From DQG towards DQG+T1+T2, one inequality at a time: isobenzofuran (C₈H₆O), (8e, 8o)

The model geometry is planar C2v, with these bond lengths in Å: C1–C2 1.42; C1–C8, C2–C3 1.36; C3–C4, C7–C8 1.41; C4–C5, C6–C7 1.38; C4–C7 1.44; C5–O, C6–O 1.34; C1–H1, C2–H2 1.08; C3–H3, C8–H6 1.08; C5–H4, C6–H5 1.07. Angles: C4–C3–C2 118°, C5–C4–C3 135°, H3–C3–C2 122°, H2–C2–C3 120°, H4–C5–C4 132°. H is the Coulomb Hamiltonian of 8 electrons in the 8 natural orbitals of a ¹A₁ CASSCF/6-31G solution, with 27 inner orbitals (15 a₁, 1 b₁, 11 b₂) kept full. This finite model is defined by its integrals in double precision, and its lower bounds say nothing about the continuum.

Orbitals (C2v labels; main atomic weights):
1 (b₁): π(C–C); C4/C7 2p 48%, C3/C8 2p 26%
2 (a₂): π(C–C); C3/C8 2p 37%, C5/C6 2p 28%, C4/C7 2p 26%
3 (b₁): π(C1–C2, C4–C7); C1/C2 2p 54%, C4/C7 2p 26%
4 (a₂): nonbonding π; C5/C6 2p 47%, C3/C8 2p 29%
5 (b₁): π*(C–C, C–O); C5/C6 2p 38%, C3/C8 2p 31%, C1/C2 2p 19%
6 (a₂): π*(C1–C2, C4–C7); C1/C2 2p 50%, C4/C7 2p 27%
7 (b₁): π*(C–C, C–O); C3/C8 2p 35%, C5/C6 2p 28%, C4/C7 2p 24%
8 (a₂): π*(C–C); C4/C7 2p 43%, C3/C8 2p 27%, C1/C2 2p 21%

The determinant Φ with occupations |22220000⟩ lies at −381.0946 hartree. E is H's lowest singlet eigenvalue, in millihartree (mEh) from there, and −E will be called the correlation energy. Starting from the DQG lower bound, how much does each short violated inequality of type T1 or T2 buy?

Energy bounds are rounded outwards (lower ones down, upper ones up). The gaps and percentages that follow come from the printed numbers.

⟨H⟩ is linear in the one- and two-electron density matrices (the moments), so its minimum under conditions that every state obeys is a lower bound, here certified in interval arithmetic. The minimizing moments are called the optimum. With annihilators a, occupations n = a†a and their total N, ⟨B†B⟩ ≥ 0 for any linear combination B of monomials aa (D), a†a† (Q) or a†a (G). For aaa (T1) or a†aa (T2), the three-electron terms cancel in ⟨B†B + BB†⟩ ≥ 0. The moments are spin-invariant, and obey the sum rules ⟨X(N − 8)⟩ = ⟨XS_z⟩ = 0 for X = 1 or a†a.

Full CI (900 ¹A₁ functions) gives a state Ψ with the leading weights |22220000⟩ 0.821, |22202000⟩ 0.032, |21211010⟩ 0.028, |22111100⟩ 0.027, |21120110⟩ 0.0092, |12211001⟩ 0.0079 and occupations 1.956, 1.917, 1.915, 1.832, 0.169, 0.087, 0.082, 0.042. Ψ proves E ≤ −111.593 and is numerically exact, so a lower bound's gap to that is its own slack. DQG gives E ≥ −130.37, a gap of 17% of the correlation energy, and DQG+T1+T2 gives E ≥ −112.410 (0.73%, in 3.8 s). Each step below finds a few monomials that expose a violation in the last optimum, imposes the condition on all their combinations (a small block of its matrix), and minimizes again. Progress is given as a share of the way from DQG to DQG+T1+T2. Moments are uncertified, and those of the DQG optimum include the occupations 1.947, 1.908, 1.903, 1.805, 0.196, 0.098, 0.092, 0.050.

Step 1. The optimum violates T1 on orbitals 2 [π(C–C)], 3 [π(C1–C2, C4–C7)], 5 [π*(C–C, C–O)], 6 [π*(C1–C2, C4–C7)] and 7 [π*(C–C, C–O)]. Take B₁ = a₇↑a₅↑a₂↑ and B₂ = a₆↑a₅↑a₃↑ (braces are anticommutators).
rounded mean of | Ψ | DQG
{B₁†, B₁} = n₂↑n₅↑n₇↑ + (1−n₂↑)(1−n₅↑)(1−n₇↑) = 1 − n₂↑ − n₅↑ − n₇↑ + n₂↑n₅↑ + n₂↑n₇↑ + n₅↑n₇↑ | 0.0119 | 0.0071
{B₂†, B₂} = n₃↑n₅↑n₆↑ + (1−n₃↑)(1−n₅↑)(1−n₆↑) | 0.0118 | 0.0029
{B₁†, B₂} = [n₅↑ + (1−n₅↑)]a†₂↑a†₇↑a₆↑a₃↑ = a†₂↑a†₇↑a₆↑a₃↑ | 0.0059 | 0.0081
In the last column the cross term's size exceeds the Cauchy–Schwarz limit √(0.0071×0.0029) = 0.0045. For B = B₁ − B₂, ⟨B†B + BB†⟩ = 0.0071 + 0.0029 − 2×0.0081 = −0.0062, against 0.0119 in Ψ. Then E ≥ −130.34, up by 0.03, and 0.2% of the way.

Step 2. The optimum violates T1 on orbitals 1, 2 [π(C–C)], 3 [π(C1–C2, C4–C7)], 4 [nonbonding π], 6 [π*(C1–C2, C4–C7)], 7 [π*(C–C, C–O)] and 8 [π*(C–C)]. Take B₁ = a₈↑a₄↑a₁↑, B₂ = a₇↑a₄↑a₂↑ and B₃ = a₆↑a₄↑a₃↑.
rounded mean of | Ψ | after step 1
{B₁†, B₁} = n₁↑n₄↑n₈↑ + (1−n₁↑)(1−n₄↑)(1−n₈↑) = 1 − n₁↑ − n₄↑ − n₈↑ + n₁↑n₄↑ + n₁↑n₈↑ + n₄↑n₈↑ | 0.0096 | 0.0131
{B₂†, B₂} = n₂↑n₄↑n₇↑ + (1−n₂↑)(1−n₄↑)(1−n₇↑) | 0.0116 | 0.0087
{B₃†, B₃} = n₃↑n₄↑n₆↑ + (1−n₃↑)(1−n₄↑)(1−n₆↑) | 0.0126 | 0.0044
{B₁†, B₂} = [n₄↑ + (1−n₄↑)]a†₁↑a†₈↑a₇↑a₂↑ = a†₁↑a†₈↑a₇↑a₂↑ | −0.0042 | −0.0062
{B₁†, B₃} = [n₄↑ + (1−n₄↑)]a†₁↑a†₈↑a₆↑a₃↑ = a†₁↑a†₈↑a₆↑a₃↑ | 0.0048 | 0.0055
{B₂†, B₃} = [n₄↑ + (1−n₄↑)]a†₂↑a†₇↑a₆↑a₃↑ = a†₂↑a†₇↑a₆↑a₃↑ | 0.0059 | 0.0067
For B = B₁ + B₂ − B₃, the last column gives ⟨B†B + BB†⟩ = 0.0131 + 0.0087 + 0.0044 − 2×0.0062 − 2×0.0055 − 2×0.0067 = −0.0106, against 0.0040 in Ψ. Then E ≥ −130.17, up by 0.17, and 1.1% of the way.

Step 3. The optimum violates T1 on orbitals 1, 2 [π(C–C)], 3 [π(C1–C2, C4–C7)], 4 [nonbonding π], 5, 7 [π*(C–C, C–O)] and 8 [π*(C–C)]. Take B₁ = a₅↑a₂↑a₁↑, B₂ = a₈↑a₃↑a₁↑ and B₃ = a₇↑a₄↑a₁↑.
rounded mean of | Ψ | after step 2
{B₁†, B₁} = n₁↑n₂↑n₅↑ + (1−n₁↑)(1−n₂↑)(1−n₅↑) = 1 − n₁↑ − n₂↑ − n₅↑ + n₁↑n₂↑ + n₁↑n₅↑ + n₂↑n₅↑ | 0.0599 | 0.0706
{B₂†, B₂} = n₁↑n₃↑n₈↑ + (1−n₁↑)(1−n₃↑)(1−n₈↑) | 0.0102 | 0.0115
{B₃†, B₃} = n₁↑n₄↑n₇↑ + (1−n₁↑)(1−n₄↑)(1−n₇↑) | 0.0205 | 0.0086
{B₁†, B₂} = [n₁↑ + (1−n₁↑)]a†₂↑a†₅↑a₈↑a₃↑ = a†₂↑a†₅↑a₈↑a₃↑ | −0.0046 | −0.0057
{B₁†, B₃} = [n₁↑ + (1−n₁↑)]a†₂↑a†₅↑a₇↑a₄↑ = a†₂↑a†₅↑a₇↑a₄↑ | −0.0236 | −0.0254
{B₂†, B₃} = [n₁↑ + (1−n₁↑)]a†₃↑a†₈↑a₇↑a₄↑ = a†₃↑a†₈↑a₇↑a₄↑ | −0.0055 | −0.0041
For B = B₁ + B₂ + 2B₃, the last column gives ⟨B†B + BB†⟩ = 0.0706 + 0.0115 + 4×0.0086 − 2×0.0057 − 4×0.0254 − 4×0.0041 = −0.0129, against 0.0265 in Ψ. Then E ≥ −130.13, up by 0.04, and 1.3% of the way.

Step 4. The optimum violates T2 on orbitals 1, 2 [π(C–C)], 3 [π(C1–C2, C4–C7)], 4 [nonbonding π] and 6 [π*(C1–C2, C4–C7)]. Take B₁ = a†₃↓a₆↑a₄↑, B₂ = a†₁↓a₆↑a₂↑, B₃ = a†₂↓a₆↑a₁↑ and B₄ = a†₄↓a₆↑a₃↑.
rounded mean of | Ψ | after step 3
{B₁†, B₁} = (1−n₃↓)n₄↑n₆↑ + n₃↓(1−n₄↑)(1−n₆↑) = n₃↓ − n₃↓n₄↑ − n₃↓n₆↑ + n₄↑n₆↑ | 0.0719 | 0.0783
{B₂†, B₂} = (1−n₁↓)n₂↑n₆↑ + n₁↓(1−n₂↑)(1−n₆↑) | 0.0315 | 0.0227
{B₃†, B₃} = n₁↑(1−n₂↓)n₆↑ + (1−n₁↑)n₂↓(1−n₆↑) | 0.0141 | 0.0125
{B₄†, B₄} = n₃↑(1−n₄↓)n₆↑ + (1−n₃↑)n₄↓(1−n₆↑) | 0.0182 | 0.0120
{B₁†, B₂} = [n₆↑ + (1−n₆↑)]a†₁↓a†₄↑a₃↓a₂↑ = a†₁↓a†₄↑a₃↓a₂↑ | −0.0051 | −0.0033
{B₁†, B₃} = [n₆↑ + (1−n₆↑)]a†₂↓a†₄↑a₃↓a₁↑ = a†₂↓a†₄↑a₃↓a₁↑ | −0.0061 | −0.0074
{B₁†, B₄} = −[n₆↑ + (1−n₆↑)]a†₄↑a†₄↓a₃↓a₃↑ = −a†₄↑a†₄↓a₃↓a₃↑ | −0.0142 | −0.0204
{B₂†, B₃} = −[n₆↑ + (1−n₆↑)]a†₂↑a†₂↓a₁↓a₁↑ = −a†₂↑a†₂↓a₁↓a₁↑ | −0.0059 | −0.0115
{B₂†, B₄} = [n₆↑ + (1−n₆↑)]a†₂↑a†₄↓a₃↑a₁↓ = a†₂↑a†₄↓a₃↑a₁↓ | −0.0061 | −0.0074
{B₃†, B₄} = [n₆↑ + (1−n₆↑)]a†₁↑a†₄↓a₃↑a₂↓ = a†₁↑a†₄↓a₃↑a₂↓ | −0.0051 | −0.0033
For B = B₁ + 2B₂ + 3B₃ + 3B₄, the last column gives ⟨B†B + BB†⟩ = 0.0783 + 4×0.0227 + 9×0.0125 + 9×0.0120 − 4×0.0033 − 6×0.0074 − 6×0.0204 − 12×0.0115 − 12×0.0074 − 18×0.0033 = −0.0766, against 0.1106 in Ψ. Then E ≥ −130.01, up by 0.12, and 2.0% of the way.

Step 5. The optimum violates T2 on orbitals 3 [π(C1–C2, C4–C7)], 5 [π*(C–C, C–O)], 6 [π*(C1–C2, C4–C7)] and 7 [π*(C–C, C–O)]. Take B₁ = a†₆↓a₆↑a₅↑, B₂ = a†₇↓a₇↑a₅↑ and B₃ = a†₃↓a₅↑a₃↑.
rounded mean of | Ψ | after step 4
{B₁†, B₁} = n₅↑n₆↑(1−n₆↓) + (1−n₅↑)(1−n₆↑)n₆↓ = n₆↓ + n₅↑n₆↑ − n₅↑n₆↓ − n₆↑n₆↓ | 0.0195 | 0.0171
{B₂†, B₂} = n₅↑n₇↑(1−n₇↓) + (1−n₅↑)(1−n₇↑)n₇↓ | 0.0135 | 0.0094
{B₃†, B₃} = n₃↑(1−n₃↓)n₅↑ + (1−n₃↑)n₃↓(1−n₅↑) | 0.0192 | 0.0087
{B₁†, B₂} = [n₅↑ + (1−n₅↑)]a†₆↑a†₇↓a₇↑a₆↓ = a†₆↑a†₇↓a₇↑a₆↓ | −0.0053 | 0.0027
{B₁†, B₃} = −[n₅↑ + (1−n₅↑)]a†₃↓a†₆↑a₆↓a₃↑ = −a†₃↓a†₆↑a₆↓a₃↑ | −0.0071 | −0.0077
{B₂†, B₃} = −[n₅↑ + (1−n₅↑)]a†₃↓a†₇↑a₇↓a₃↑ = −a†₃↓a†₇↑a₇↓a₃↑ | 0.0056 | 0.0075
For B = B₁ − 2B₂ + 2B₃, the last column gives ⟨B†B + BB†⟩ = 0.0171 + 4×0.0094 + 4×0.0087 − 4×0.0027 − 4×0.0077 − 8×0.0075 = −0.0121, against 0.0983 in Ψ. Then E ≥ −129.99, up by 0.02, and 2.1% of the way.

Step 6. The optimum violates T1 on orbitals 1, 2 [π(C–C)], 3 [π(C1–C2, C4–C7)], 4 [nonbonding π], 5 [π*(C–C, C–O)], 6 [π*(C1–C2, C4–C7)], 7 [π*(C–C, C–O)] and 8 [π*(C–C)]. Take B₁ = a₅↑a₄↓a₃↑, B₂ = a₇↑a₃↑a₂↓, B₃ = a₆↑a₃↓a₃↑ and B₄ = a₈↑a₃↑a₁↓.
rounded mean of | Ψ | after step 5
{B₁†, B₁} = n₃↑n₄↓n₅↑ + (1−n₃↑)(1−n₄↓)(1−n₅↑) = 1 − n₃↑ − n₄↓ − n₅↑ + n₃↑n₄↓ + n₃↑n₅↑ + n₄↓n₅↑ | 0.0227 | 0.0167
{B₂†, B₂} = n₂↓n₃↑n₇↑ + (1−n₂↓)(1−n₃↑)(1−n₇↑) | 0.0191 | 0.0133
{B₃†, B₃} = n₃↑n₃↓n₆↑ + (1−n₃↑)(1−n₃↓)(1−n₆↑) | 0.0151 | 0.0114
{B₄†, B₄} = n₁↓n₃↑n₈↑ + (1−n₁↓)(1−n₃↑)(1−n₈↑) | 0.0117 | 0.0099
{B₁†, B₂} = −[n₃↑ + (1−n₃↑)]a†₄↓a†₅↑a₇↑a₂↓ = −a†₄↓a†₅↑a₇↑a₂↓ | 0.0119 | 0.0122
{B₁†, B₃} = [n₃↑ + (1−n₃↑)]a†₄↓a†₅↑a₆↑a₃↓ = a†₄↓a†₅↑a₆↑a₃↓ | 0.0063 | 0.0062
{B₁†, B₄} = −[n₃↑ + (1−n₃↑)]a†₄↓a†₅↑a₈↑a₁↓ = −a†₄↓a†₅↑a₈↑a₁↓ | 0.0022 | 0.0033
{B₂†, B₃} = −[n₃↑ + (1−n₃↑)]a†₂↓a†₇↑a₆↑a₃↓ = −a†₂↓a†₇↑a₆↑a₃↓ | −0.0025 | −0.0006
{B₂†, B₄} = [n₃↑ + (1−n₃↑)]a†₂↓a†₇↑a₈↑a₁↓ = a†₂↓a†₇↑a₈↑a₁↓ | −0.0039 | −0.0045
{B₃†, B₄} = −[n₃↑ + (1−n₃↑)]a†₃↓a†₆↑a₈↑a₁↓ = −a†₃↓a†₆↑a₈↑a₁↓ | −0.0046 | −0.0052
For B = B₁ − B₂ − B₃ − B₄, the last column gives ⟨B†B + BB†⟩ = 0.0167 + 0.0133 + 0.0114 + 0.0099 − 2×0.0122 − 2×0.0062 − 2×0.0033 − 2×0.0006 − 2×0.0045 − 2×0.0052 = −0.0127, against 0.0058 in Ψ. Then E ≥ −129.59, up by 0.40, and 4.3% of the way.

Step 7. The optimum violates T1 on orbitals 3 [π(C1–C2, C4–C7)], 5 [π*(C–C, C–O)] and 6 [π*(C1–C2, C4–C7)]. Take B₁ = a₆↑a₅↑a₃↓ and B₂ = a₆↓a₅↑a₃↑.
rounded mean of | Ψ | after step 6
{B₁†, B₁} = n₃↓n₅↑n₆↑ + (1−n₃↓)(1−n₅↑)(1−n₆↑) = 1 − n₃↓ − n₅↑ − n₆↑ + n₃↓n₅↑ + n₃↓n₆↑ + n₅↑n₆↑ | 0.0147 | 0.0074
{B₂†, B₂} = n₃↑n₅↑n₆↓ + (1−n₃↑)(1−n₅↑)(1−n₆↓) | 0.0153 | 0.0036
{B₁†, B₂} = [n₅↑ + (1−n₅↑)]a†₃↓a†₆↑a₆↓a₃↑ = a†₃↓a†₆↑a₆↓a₃↑ | 0.0071 | 0.0086
In the last column the cross term's size exceeds the Cauchy–Schwarz limit √(0.0074×0.0036) = 0.0052. For B = B₁ − B₂, ⟨B†B + BB†⟩ = 0.0074 + 0.0036 − 2×0.0086 = −0.0062, against 0.0158 in Ψ. Then E ≥ −129.58, up by 0.01, and 4.4% of the way.

Step 8. The optimum violates T1 on orbitals 1, 2 [π(C–C)] and 8 [π*(C–C)]. Take B₁ = a₈↑a₂↓a₂↑ and B₂ = a₈↑a₁↓a₁↑.
rounded mean of | Ψ | after step 7
{B₁†, B₁} = n₂↑n₂↓n₈↑ + (1−n₂↑)(1−n₂↓)(1−n₈↑) = 1 − n₂↑ − n₂↓ − n₈↑ + n₂↑n₂↓ + n₂↑n₈↑ + n₂↓n₈↑ | 0.0230 | 0.0124
{B₂†, B₂} = n₁↑n₁↓n₈↑ + (1−n₁↑)(1−n₁↓)(1−n₈↑) | 0.0109 | 0.0098
{B₁†, B₂} = [n₈↑ + (1−n₈↑)]a†₂↑a†₂↓a₁↓a₁↑ = a†₂↑a†₂↓a₁↓a₁↑ | 0.0059 | 0.0121
In the last column the cross term's size exceeds the Cauchy–Schwarz limit √(0.0124×0.0098) = 0.0110. For B = B₁ − B₂, ⟨B†B + BB†⟩ = 0.0124 + 0.0098 − 2×0.0121 = −0.0020, against 0.0221 in Ψ. Then E ≥ −129.57, up by 0.01, and 4.5% of the way.

Some later steps, taken in the same way:
step | type | the block's lowest eigenvalue | E ≥ | of the way | gap over −E
10 | T1 | −0.0015 | −129.53 | 4.7% | 16%
15 | T2 | −0.0017 | −129.44 | 5.2% | 16%
20 | T1 | −0.0012 | −129.35 | 5.7% | 16%
30 | T1 | −0.000093 | −129.28 | 6.1% | 16%
32 | T1 | −0.000030 | −129.28 | 6.1% | 16%

At step 10, withdrawing the block of step 1, 2, 3, 4, 5, 6, 7 or 8 would cost under 0.01, 0.27, 0.04, 0.10, under 0.01, 0.45, under 0.01 or under 0.01 mEh. After step 32 the search finds nothing more to add. After step 32, the whole matrices still have an eigenvalue of −0.015 in T1 and −0.026 in T2.